Glauber dynamics of the Ising model with mixed couplings in a field on the square bilayer

Every site of the square bilayer (each site has 4 in-plane bonds and 1 interlayer bond) has a spin + or −. A configuration's weight has a factor 3/5 per in-plane bond with equal spins, 5/3 per interlayer bond with equal spins and 5 per +. At rate 1 each site is redrawn given the rest. Bound the generator's least nonzero decay rate Δ, for all large periodic systems whose sides are multiples of 6 cells.

All bounds and ranges are rounded outwards (lower limits down, upper ones up). The percentage width comes from the printed bounds.

Dobrushin's bound. A one-site difference between two coupled copies heals at rate 1. It spreads to a neighbour no faster than its influence, the total variation by which it changes that neighbour's law. So Δ ≥ 1 − Σ influence. Throughout, outside neighbours are treated as independent, even if shared or adjacent, which only adds cases. A site's law, as one neighbour (the partner) changes, with one row for each value of its odds:
other neighbours | odds +:− without the partner | P(+) if the partner is +, − | influence (decimals rounded up)
in-plane bond:
in-plane +++, interlayer + | 9:5 | 27/52, 3/4 | 3/13
in-plane +++, interlayer − | 81:125 | 243/868, 27/52 | 675/2821
in-plane ++−, interlayer + | 5:1 | 3/4, 25/28 | 1/7
in-plane +−−, interlayer + | 125:9 | 25/28, 625/652 | 75/1141
in-plane −−−, interlayer + | 3125:81 | 625/652, 15625/15868 | 0.0261
interlayer bond:
in-plane ++++ | 81:125 | 27/52, 243/868 | 675/2821
in-plane +++− | 9:5 | 3/4, 27/52 | 3/13
in-plane ++−− | 5:1 | 25/28, 3/4 | 1/7
in-plane +−−− | 125:9 | 625/652, 25/28 | 75/1141
in-plane −−−− | 3125:81 | 15625/15868, 625/652 | 0.0261
With the largest influences rounded up, 1 − (4·0.2393 + 1·0.2393) is about −0.20, so it fails.

Pairs. Minus the generator is a sum H of projectors hₓ = 1 − (conditional average over site x), which commute unless adjacent, so H² ≥ H + Σ{h,h′} over bonds. Also {h,h′} ≥ −c(h + h′), with c the two sites' maximal correlation given the rest. The largest distinct values:
bond | their odds without each other | joint weights | c²
in-plane | 81:125, 81:125 | [[6561,16875], [16875,15625]] | 0.05725
interlayer | 81:125, 81:125 | [[6561,6075], [6075,15625]] | 0.05725
So the largest c on each bond equals the largest influence, and this gains nothing on Dobrushin.

The coefficient of h may depend on the other sites, which h leaves alone. An exact check shows {h,h′} + ah + a′h′ ≥ 0 with these a, listed by the site's odds without its partner, for partner +, −:
in-plane bond: 9:5 → 0.1833, 0.3295; 81:125 → 0.1577, 0.2868; 125:9 → 0.0584, 0.224; 3125:81 → 0.0227, 0.2389; 5:1 → 0.1184, 0.3142
interlayer bond: 81:125 → 0.2463, 0.3486; 125:9 → 0.2848, −0.0214; 3125:81 → 0.0239, 0.0831; 9:5 → 0.2948, 0.1428; 5:1 → 0.2343, 0.0837
Over its bonds, a site's a add up, for example, to 4·0.1833 + 0.2463 = 0.9795 amid in-plane ++++, interlayer +; 0.3295 + 3·0.1184 + 0.2948 = 0.9795 amid in-plane +++−, interlayer +; 2·0.0584 + 2·0.3142 + 0.2343 = 0.9795 amid in-plane ++−−, interlayer +; 4·0.1577 + 0.3486 = 0.9794 amid in-plane ++++, interlayer −; 3·0.1833 + 0.2868 + 0.1428 = 0.9795 amid in-plane +++−, interlayer −; 2·0.3295 + 2·0.1184 + 0.0837 = 0.9795 amid in-plane ++−−, interlayer −; 0.0584 + 3·0.3142 − 0.0214 = 0.9796 amid in-plane +−−−, interlayer −. The largest possible sum is 0.9796, so Δ ≥ 0.0204.

Clusters. A semidefinite program shares the products in H² among the bonds and the connected sets of k sites, so that each set's Σb{h,h′} + Σah is ≥ 0 for every boundary. Then Δ ≥ 1 − Σa, summed over the sets that contain a site.
k | shapes | boundary cases | Δ ≥ (each a constant) | Δ ≥ (each a depends on the neighbours) | unknowns in the latter | seconds
2 | 2 | 30 | fails (≈ −0.20) | 0.0206 | 20 | 0.03
3 | 2 | 190 | fails (≈ −0.18) | 0.0511 | 83 | 0.3
4 | 7 | 1311 | fails (≈ −0.13) | 0.0724 | 237 | 13
Without the positive products of non-neighbours, k = 4 gives 0.0624.

Upper bound. Δ ≤ ⟨H²⟩/⟨H⟩ for any test function. Take Σεₓuₓ, with u = 1, −1 on +, − and ε changing sign across in-plane bonds only. With dₓ = hₓuₓ, the ratio is 1 + 2Σ_bonds Re(ε*ε′)⟨dd′⟩/Σ_sites |ε|²⟨d²⟩. Each average lies between its extremes over all boundary conditions of a surrounding patch:
patch | ⟨d²⟩ | ⟨dd′⟩ in-plane | ⟨dd′⟩ interlayer | Δ ≤
10 sites (0.03 s) | 0.312 to 0.929 | 0.039 to 0.189 | −0.21 to −0.051 | 0.778
14 sites (0.06 s) | 0.402 to 0.874 | 0.051 to 0.185 | −0.207 to −0.055 | 0.704
20 sites (0.8 s) | 0.416 to 0.853 | 0.07 to 0.175 | −0.197 to −0.061 | 0.601
Per cell, the last is 1 + (−8·0.07 − 2·0.061)/(2·0.853). So 0.0724 ≤ Δ ≤ 0.601, a width of 88% of the upper bound.